A Robin wall in a quartic potential

(a) A particle on x > 0, with ψ′(0) = −(1/2)ψ(0), has H = −d²/dx² + V with V = x⁴/4 (ħ²/2m = 1). Enclose its lowest energy E₀.
(b) As in (a), with V = 4x⁴.

Bounds are rounded outwards (lower ones down, upper ones up). Gaps and percentages come from the rounded numbers as printed.

(a) The energy is ∫(ψ′² + Vψ²) − (1/2)ψ(0)². Completing the square with any W gives ∫((ψ′ + Wψ)² + Uψ²), with U = V + W′ − W², plus a boundary term. The boundary term is (W(0) − 1/2)ψ(0)², so W(0) = 1/2 gives E₀ ≥ inf U.

For W = 1/2, U = x⁴/4 − 1/4, and
  U + 1/4 = x⁴/4 ≥ 0
so E₀ ≥ −1/4 = −0.25.

With W = 1/2 + ax, inf U is largest near a = 0.269. For W = 1/2 + x/4, U = x⁴/4 + 1/4 − (x²/16 + x/4 + 1/4), and
  U + 3/20 = x⁴/4 − x²/16 − x/4 + 3/20 = (x − 2/3)²(x²/4 + x/3 + 29/144) + (5/72)(x − 14/15)² ≥ 0
so E₀ ≥ −3/20 = −0.15.

With W = 1/2 + ax + bx², inf U is largest near a = 0.250 and b = 0.250. For W = 1/2 + x/4 + x²/4, U = x⁴/4 + x/2 + 1/4 − (x⁴/16 + x³/8 + 5x²/16 + x/4 + 1/4), and
  U = x(x − 1)²(3x/16 + 1/4) ≥ 0
so E₀ ≥ 0.

Upper bound. In this form of the energy a trial state needs no condition at 0. Take ψ = (1 + 2x)φ with φ = e^(−2x), so that ψ′/φ = −4x. Averaging over the normalized φ², ⟨xⁿ⁺¹⟩/⟨xⁿ⟩ = (n + 1)/4, so ⟨x⟩ = 1/4, ⟨x²⟩ = 1/8, ⟨x⁴⟩ = 3/32, ⟨x⁵⟩ = 15/128 and ⟨x⁶⟩ = 45/256. Then
  norm = ⟨4x² + 4x + 1⟩ = 1/2 + 1 + 1 = 5/2
  kinetic = ⟨16x²⟩ = 2
  potential = ⟨x⁶ + x⁵ + x⁴/4⟩ = 45/256 + 15/128 + 3/128 = 81/256
Also ψ(0)²/∫φ² = 4, so E₀ ≤ (2 + 81/256 − 2)/(5/2) = 81/640 < 0.127.

Take ψ = (1 + 2x + 5x²/2)φ with φ = e^(−5x/2), so that ψ′/φ = −25x²/4 − 1/2. Averaging over the normalized φ², ⟨xⁿ⁺¹⟩/⟨xⁿ⟩ = (n + 1)/5, so ⟨x⟩ = 1/5, ⟨x²⟩ = 2/25, ⟨x³⟩ = 6/125, ⟨x⁴⟩ = 24/625, ⟨x⁵⟩ = 24/625, ⟨x⁶⟩ = 144/3125, ⟨x⁷⟩ = 1008/15625 and ⟨x⁸⟩ = 8064/78125. Then
  norm = ⟨25x⁴/4 + 10x³ + 9x² + 4x + 1⟩ = 6/25 + 12/25 + 18/25 + 4/5 + 1 = 81/25
  kinetic = ⟨625x⁴/16 + 25x²/4 + 1/4⟩ = 3/2 + 1/2 + 1/4 = 9/4
  potential = ⟨25x⁸/16 + 5x⁷/2 + 9x⁶/4 + x⁵ + x⁴/4⟩ = 504/3125 + 504/3125 + 324/3125 + 24/625 + 6/625 = 1482/3125
Also ψ(0)²/∫φ² = 5, so E₀ ≤ (9/4 + 1482/3125 − 5/2)/(81/25) = 2803/40500 < 0.070.

So 0.000 ≤ E₀ ≤ 0.070, a gap of 23% of the height above the sum of min V and the bare contact level (0.298). Numerically (uncertified) E₀ ≈ 0.0482. On the same scale the lower bounds −0.250, −0.150 and 0.000 miss it by 100%, 67% and 16%, and the upper bounds 0.127 and 0.070 by 26% and 7.3%.

(b) The boundary term is (W(0) − 1/2)ψ(0)², so W(0) = 1/2 gives E₀ ≥ inf U.

For W = 1/2, U = 4x⁴ − 1/4, and
  U + 1/4 = 4x⁴ ≥ 0
so E₀ ≥ −1/4 = −0.25.

With W = 1/2 + ax, inf U is largest near a = 1.00. For W = 1/2 + x, U = 4x⁴ + 1 − (x² + x + 1/4), and
  U − 1/4 = 4x⁴ − x² − x + 1/2 = (x − 1/2)²(4x² + 4x + 2) ≥ 0
so E₀ ≥ 1/4 = 0.25.

With W = 1/2 + ax + bx², inf U is largest near a = 0.895 and b = 0.962. For W = 1/2 + 9x/10 + x², U = 4x⁴ + 2x + 9/10 − (x⁴ + 9x³/5 + 181x²/100 + 9x/10 + 1/4), and
  U − 5/8 = 3x⁴ − 9x³/5 − 181x²/100 + 11x/10 + 1/40 = x(x − 7/10)²(3x + 12/5) + (2/25)(x − 19/40)² + 139/20000 ≥ 0
so E₀ ≥ 5/8 = 0.625.

Upper bound. Take ψ = (1 + 3x)φ with φ = e^(−3x), so that ψ′/φ = −9x. Averaging over the normalized φ², ⟨xⁿ⁺¹⟩/⟨xⁿ⟩ = (n + 1)/6, so ⟨x⟩ = 1/6, ⟨x²⟩ = 1/18, ⟨x⁴⟩ = 1/54, ⟨x⁵⟩ = 5/324 and ⟨x⁶⟩ = 5/324. Then
  norm = ⟨9x² + 6x + 1⟩ = 1/2 + 1 + 1 = 5/2
  kinetic = ⟨81x²⟩ = 9/2
  potential = ⟨36x⁶ + 24x⁵ + 4x⁴⟩ = 5/9 + 10/27 + 2/27 = 1
Also ψ(0)²/∫φ² = 6, so E₀ ≤ (9/2 + 1 − 3)/(5/2) = 1.

Take ψ = (1 + 3x + 10x²)φ with φ = e^(−4x), so that ψ′/φ = −40x² + 8x − 1. Averaging over the normalized φ², ⟨xⁿ⁺¹⟩/⟨xⁿ⟩ = (n + 1)/8, so ⟨x⟩ = 1/8, ⟨x²⟩ = 1/32, ⟨x³⟩ = 3/256, ⟨x⁴⟩ = 3/512, ⟨x⁵⟩ = 15/4096, ⟨x⁶⟩ = 45/16384, ⟨x⁷⟩ = 315/131072 and ⟨x⁸⟩ = 315/131072. Then
  norm = ⟨100x⁴ + 60x³ + 29x² + 6x + 1⟩ = 75/128 + 45/64 + 29/32 + 3/4 + 1 = 505/128
  kinetic = ⟨1600x⁴ − 640x³ + 144x² − 16x + 1⟩ = 75/8 − 15/2 + 9/2 − 2 + 1 = 43/8
  potential = ⟨400x⁸ + 240x⁷ + 116x⁶ + 24x⁵ + 4x⁴⟩ = 7875/8192 + 4725/8192 + 1305/4096 + 45/512 + 3/128 = 8061/4096
Also ψ(0)²/∫φ² = 8, so E₀ ≤ (43/8 + 8061/4096 − 4)/(505/128) = 13693/16160 < 0.848.

So 0.625 ≤ E₀ ≤ 0.848, a gap of 22% of the height above the sum of min V and the bare contact level (1.03). Numerically (uncertified) E₀ ≈ 0.7764. On the same scale the lower bounds −0.250, 0.250 and 0.625 miss it by 100%, 51% and 15%, and the upper bounds 1.000 and 0.848 by 22% and 7.0%.